Quantum free energy of scalar vibrations on the hexagonal diamond lattice at T = 1/8

The infinite hexagonal diamond lattice has sites A, B, C and D in each cell (r₁,r₂,r₃). The bonds are A–B, A–B(−1,0,0), A–B(0,−1,0), A–D(0,0,−1), B–C, C–D, C–D(1,0,0), C–D(0,1,0) and their translates, where a bare letter means cell 0. Each site has one displacement u, with mass 1. Bonds have energy ½κ(u − u′)², with κ = 1 on every bond. With ħ and Boltzmann's constant 1, bound W, the excess of the quantum over the classical free energy per mode.

Bounds are rounded outwards (lower ones down, upper ones up), and the gaps between them come from the printed numbers.

W is the mean of g = T ln(sinh y/y), y = 4√x, over the eigenvalues x = ω² of D, the matrix of force constants. As a sum of T ln(1 + x/ν²) over Matsubara frequencies ν, g(x) has derivatives of alternating sign. The largest absolute row sum of D is 8, so x ≤ 8.

Summing the squares in a row of Dᵏ gives the diagonal of D²ᵏ.
D²: 4² + 4×1² = 20; D⁴: 20² + 4×8² + 12×1² = 668; D⁶: 112² + 4×55² + 12×12² + 3² + 9×2² + 15×1² = 26432; D⁸: 668² + 4×368² + 12×108² + 48² + 9×32² + 15×16² + 6×4² + 2×3² + 18×2² + 18×1² = 1143452.

For k = 0, 1, …, the moments mₖ = ⟨xᵏ⟩ begin 1, 4, 20, 112, 668, 4144, 26432, 172288. The means of (8 − x)xᵏ begin 4, 12, 48, 228, 1200, 6720.

A Gauss, Radau or Lobatto rule replaces the spectrum by a few weighted nodes with the same moments up to order K, fixing none, one or both ends of x's range as nodes. The others are the roots of a polynomial that is orthogonal under the weight which vanishes at those ends. The rule integrates a Hermite interpolant of g, whose remainder has one sign, so rules with a node at 0 give lower bounds and the others upper bounds.
K = 1: Lobatto gives (1/2) g(0) + (1/2) g(8), so W ≥ 0.512.
   Gauss gives g(4), so W ≤ 0.654.
K = 2: Radau gives (1/5) g(0) + (4/5) g(5), so W ≥ 0.606.
   Radau gives (4/5) g(3) + (1/5) g(8) ≈ 0.430 + 0.205, so W ≤ 0.635.
K = 3: Lobatto gives (1/8) g(0) + (3/4) g(4) + (1/8) g(8) ≈ 0 + 0.490 + 0.128, so W ≥ 0.618.
   Gauss, from the roots of x² − 8x + 12, gives (1/2) g(2) + (1/2) g(6) ≈ 0.2019 + 0.4264, so W ≤ 0.629.
K = 4: Radau, from the roots of x² − 9x + 17, gives (1/17) g(0) + 0.53585 g((9 − √13)/2) + 0.40533 g((9 + √13)/2) ≈ 0 + 0.2675 + 0.3568, so W ≥ 0.6243.
   Radau, from the roots of x² − 7x + 9, gives 0.40533 g((7 − √13)/2) + 0.53585 g((7 + √13)/2) + (1/17) g(8) ≈ 0.1453 + 0.4218 + 0.0603, so W ≤ 0.6274.
K = 5: Lobatto, from the roots of x² − 8x + 13, gives (1/26) g(0) + 0.46154 g(4 − √3) + 0.46154 g(4 + √3) + (1/26) g(8) ≈ 0 + 0.2039 + 0.3822 + 0.0394, so W ≥ 0.6255.
   Gauss, from the roots of x³ − 12x² + 41x − 36, gives 0.2857 g(4 − √7) + (3/7) g(4) + 0.2857 g(4 + √7) ≈ 0.0866 + 0.2800 + 0.2602, so W ≤ 0.6268.
K = 6: Radau, from the roots of 3x³ − 41x² + 168x − 193, gives (5/193) g(0) + 0.38392 g(1.9280) + 0.393241 g(4.82950) + 0.196934 g(6.90916) ≈ 0 + 0.150996 + 0.291177 + 0.183844, so W ≥ 0.62601.
   Radau, from the roots of 3x³ − 31x² + 88x − 63, gives 0.196934 g(1.09084) + 0.3932 g(3.171) + 0.38392 g(6.0720) + (5/193) g(8) ≈ 0.05058 + 0.21953 + 0.32994 + 0.02654, so W ≤ 0.62659.

Gaps are relative to the last row's midpoint, W ≈ 0.626, and some odd K are skipped.
K | W ≥ | W ≤ | gap/W
6 | 0.62601 | 0.62659 | 0.093%
7 | 0.62619 | 0.62647 | 0.045%
8 | 0.62630 | 0.62644 | 0.022%
10 | 0.626366 | 0.626398 | 0.0051%
12 | 0.6263810 | 0.6263892 | 0.0013%
14 | 0.6263845 | 0.6263869 | 0.00038%
16 | 0.62638555 | 0.62638619 | 0.00010%
These rules and 16 exact moments took 0.2 s. The Wigner–Kirkwood series begins 4/3 − 32/9 + 8192/405 − 684032/4725 ≈ −126.8, with growing terms. At K = 8, knowing only x ≤ 16 gives W ≤ 0.62646, and having no ceiling W ≤ 0.62647, which multiply the gap by 1.1 and 1.2.

Doubling the mass of every C changes the moments to 1, 7/2, 16, 83, 1843/4, …, and K = 16 then gives 0.56728028 ≤ W′ ≤ 0.56728083. The reduced isotopic partition-function ratio r per C has ln r = 4(W − W′)/T, so 1.891351 ≤ ln r ≤ 1.891390, where Bigeleisen and Mayer's first-order formula gives 5.33.